Slowest relaxation of a stirred mixture of 4 species

N particles react by
A + C ⇌ 2B, k = 9 forward, 4 back
A + D ⇌ 2B, k = 9 forward, 2 back
B + C ⇌ B + D, k = 1 forward, 2 back
2C ⇌ C + D, k = 1 forward, 2 back
2C ⇌ 2D, k = 1 forward, 4 back
at rates k·nn′/N, or k·n(n − 1)/N for like reactants. Bound the master equation's least nonzero decay rate Δ, over all compositions, as N → ∞.

All bounds are rounded outwards (lower ones down, upper ones up). The percentage width comes from the printed bounds.

Write dp/dt = −Hp/N. Detailed balance holds at A:B:C:D = 2:3:2:1, so H is similar to a sum of positive terms hᵢⱼ, one for each pair of particles. It conserves n(B) + 2n(C) + 2n(D). Two particles: H = [[9,0,−8], [0,9,−4], [−9,−9,12]] on AC,AD,BB; H = [[1,−2], [−1,2]] on BC,BD; H = [[4,−2,−8], [−2,2,0], [−2,0,8]] on CC,CD,DD; and H = 0 on any other pair. So a pair term has norm 21.

Upper bounds. The fractions obey a′ = −9ac − 9ad + 6b², b′ = 18ac + 18ad − 12b², c′ = −9ac + 4b² − bc + 2bd − 3c² + 2cd + 8d², d′ = −9ad + 2b² + bc − 2bd + 3c² − 2cd − 8d². Near an equilibrium, linear observables are eigenfunctions up to an error of order 1/√N, so each nonzero eigenvalue x of the linearized dynamics is at least Δ. Among the species present, its matrix is minus the Jacobian. For absent species it is instead minus the rate matrix of one such particle in that background, which counts as lost when a reaction leaves two of them. A search for equilibria with low x gave these examples. By composition A:B:C:D,
1:0:0:0 has [[0,0,0,0], [0,0,0,0], [0,0,9,0], [0,0,0,9]], x²(x − 9)² = 0, so Δ ≤ 9.
0:0:2:1 has [[27,0,0,0], [0,0,0,0], [0,0,10,−20], [0,0,−10,20]]/3, x²(x − 9)(x − 10) = 0, so Δ ≤ 9.
9:9:4:2 has [[54,−108,81,81], [−108,216,−162,−162], [36,−72,110,−58], [18,−36,−29,139]]/24, x²(x − 7)(8x − 117) = 0, so Δ ≤ 7.
2:3:2:1 has [[27,−36,18,18], [−54,72,−36,−36], [18,−24,31,−26], [9,−12,−13,44]]/8, x²(8x − 57)(8x − 117) = 0, so Δ ≤ 57/8.
1:3:4:2 has [[54,−36,9,9], [−108,72,−18,−18], [36,−24,32,−46], [18,−12,−23,55]]/10, x²(5x − 39)(2x − 27) = 0, so Δ ≤ 39/5.

Lower bounds. H² sums products of pair terms that coincide (≥ 0), share one particle (T) or are disjoint (R ≥ 0). If T + tR ≥ κH for n particles and some fixed t, averaging over the n-subsets of N particles gives T + tR(n − 3)/(N − 3) ≥ κH(N − 2)/(n − 2). For large N the left side is at most H², so Δ ≥ κ/(n − 2). For n = 3, κ is the least generalized eigenvalue away from the zero mode. On the classes of connected states on which H acts:
AAC,AAD,ABB: H = [[18,0,−8], [0,18,−4], [−18,−18,12]], T = [[162,0,−72], [0,162,−36], [−162,−162,108]], (κ − 9)² = 0, κ = 9
ABC,ABD,BBB: H = [[10,−2,−24], [−1,11,−12], [−9,−9,36]], T = [[162,108,−576], [54,108,−288], [−216,−216,864]], (2κ − 9)(κ − 24) = 0, κ = 9/2
ACC,ACD,ADD,BBC,BBD: H = [[22,−2,−8,−8,0], [−2,20,0,−4,−8], [−2,0,26,0,−4], [−18,−9,0,14,−4], [0,−9,−18,−2,16]], T = [[306,−72,−288,−112,80], [−72,234,0,−20,−104], [−72,0,450,24,−84], [−252,−45,216,126,−36], [90,−117,−378,−18,144]], (κ − 9)(40κ³ − 1407κ² + 13365κ − 22842) = 0, κ = 2.177
BCC,BCD,BDD: H = [[6,−4,−8], [−4,5,−4], [−2,−1,12]], T = [[26,−18,−32], [−18,28,−40], [−8,−10,72]], 7κ² − 77κ + 202 = 0, κ = (77 − √273)/14
CCC,CCD,CDD,DDD: H = [[12,−4,−8,0], [−6,8,−4,−24], [−6,−2,12,0], [0,−2,0,24]], T = [[108,−40,−80,96], [−60,92,−24,−480], [−60,−12,104,0], [12,−40,0,384]], 2κ³ − 65κ² + 650κ − 2040 = 0, κ = 6.728
So Δ ≥ 2.17.
For n = 4, t = 1, κ is the least generalized eigenvalue away from the zero mode. On the worst classes of connected states on which H acts:
AABC,AABD,ABBB: H = [[19,−2,−24], [−1,20,−12], [−18,−18,36]], T + R = [[486,216,−792], [108,378,−396], [−594,−594,1188]], (7κ − 90)(κ − 33) = 0, κ = 90/7
AACC,AACD,AADD,ABBC,ABBD,BBBB: H = [[40,−2,−8,−8,0,0], [−2,38,0,−4,−8,0], [−2,0,44,0,−4,0], [−36,−18,0,23,−4,−48], [0,−18,−36,−2,25,−24], [0,0,0,−9,−9,72]], T + R = [[1260,−144,−576,−328,80,384], [−144,1116,0,−128,−320,384], [−144,0,1548,24,−192,96], [−1476,−576,432,918,324,−3456], [180,−720,−1728,162,756,−1728], [324,324,324,−648,−648,4320]], (κ − 24)(κ − 63)(379κ³ − 30540κ² + 738864κ − 4843800) = 0, κ = 10.56
ABCC,ABCD,ABDD,BBBC,BBBD: H = [[24,−4,−8,−24,0], [−4,23,−4,−12,−24], [−2,−1,30,0,−12], [−18,−9,0,39,−6], [0,−9,−18,−3,42]], T + R = [[692,−18,−320,−960,336], [−18,586,104,−324,−936], [−80,26,810,96,−588], [−720,−243,288,1314,−252], [126,−351,−882,−126,1440]], (κ − 33)(92κ³ − 6521κ² + 133135κ − 773178) = 0, κ = 10.06
ACCC,ACCD,ACDD,ADDD,BBCC,BBCD,BBDD: H = [[39,−4,−8,0,−8,0,0], [−6,35,−4,−24,−4,−8,0], [−6,−2,39,0,0,−4,−8], [0,−2,0,51,0,0,−4], [−27,−9,0,0,20,−6,−8], [0,−18,−18,0,−6,20,−8], [0,0,−9,−27,−2,−2,28]], T + R = [[1242,−256,−512,96,−288,112,128], [−384,1010,−240,−1776,−40,−232,224], [−384,−120,1238,0,96,−120,−336], [12,−148,0,2166,16,24,−232], [−972,−90,432,432,404,−128,−240], [378,−522,−540,648,−128,390,−184], [108,126,−378,−1566,−60,−46,640]], κ = 10.44
So Δ ≥ 5.03.

Lower bounds on Δ as n grows. Knabe's version uses only the n-particle gap ε and the pair term's norm, and the other columns are κ/(n − 2):
n | largest matrix | gap ε of H ≥ | Knabe (ε − 21)/(n − 2) | t = 0 | t = 1 | t = 100 | seconds
3 | 5 | 9 | none | 2.17 | 2.17 | 2.17 | 0.05
4 | 7 | 18.4 | none | 4.17 | 5.03 | 6.27 | 0.06
5 | 9 | 25.6 | 23/15 | 4.91 | 5.70 | 6.63 | 0.08
7 | 15 | 39.76 | 3.752 | 5.54 | 6.25 | 6.78 | 0.09
10 | 26 | 60.79 | 4.97 | 5.85 | 6.53 | 6.85 | 0.2
15 | 51 | 95.87 | 5.75 | 6.06 | 6.72 | 6.909 | 0.4
25 | 126 | 165.9 | 63/10 | 6.20 | 6.84 | 6.947 | 1

So 6.947 ≤ Δ ≤ 7, a width of 0.76% of the upper bound. A worst state (uncertified) at n = 25, t = 100 has mean composition 36:37:17:10%, against 37.5:37.5:16.7:8.3% for the best equilibrium above.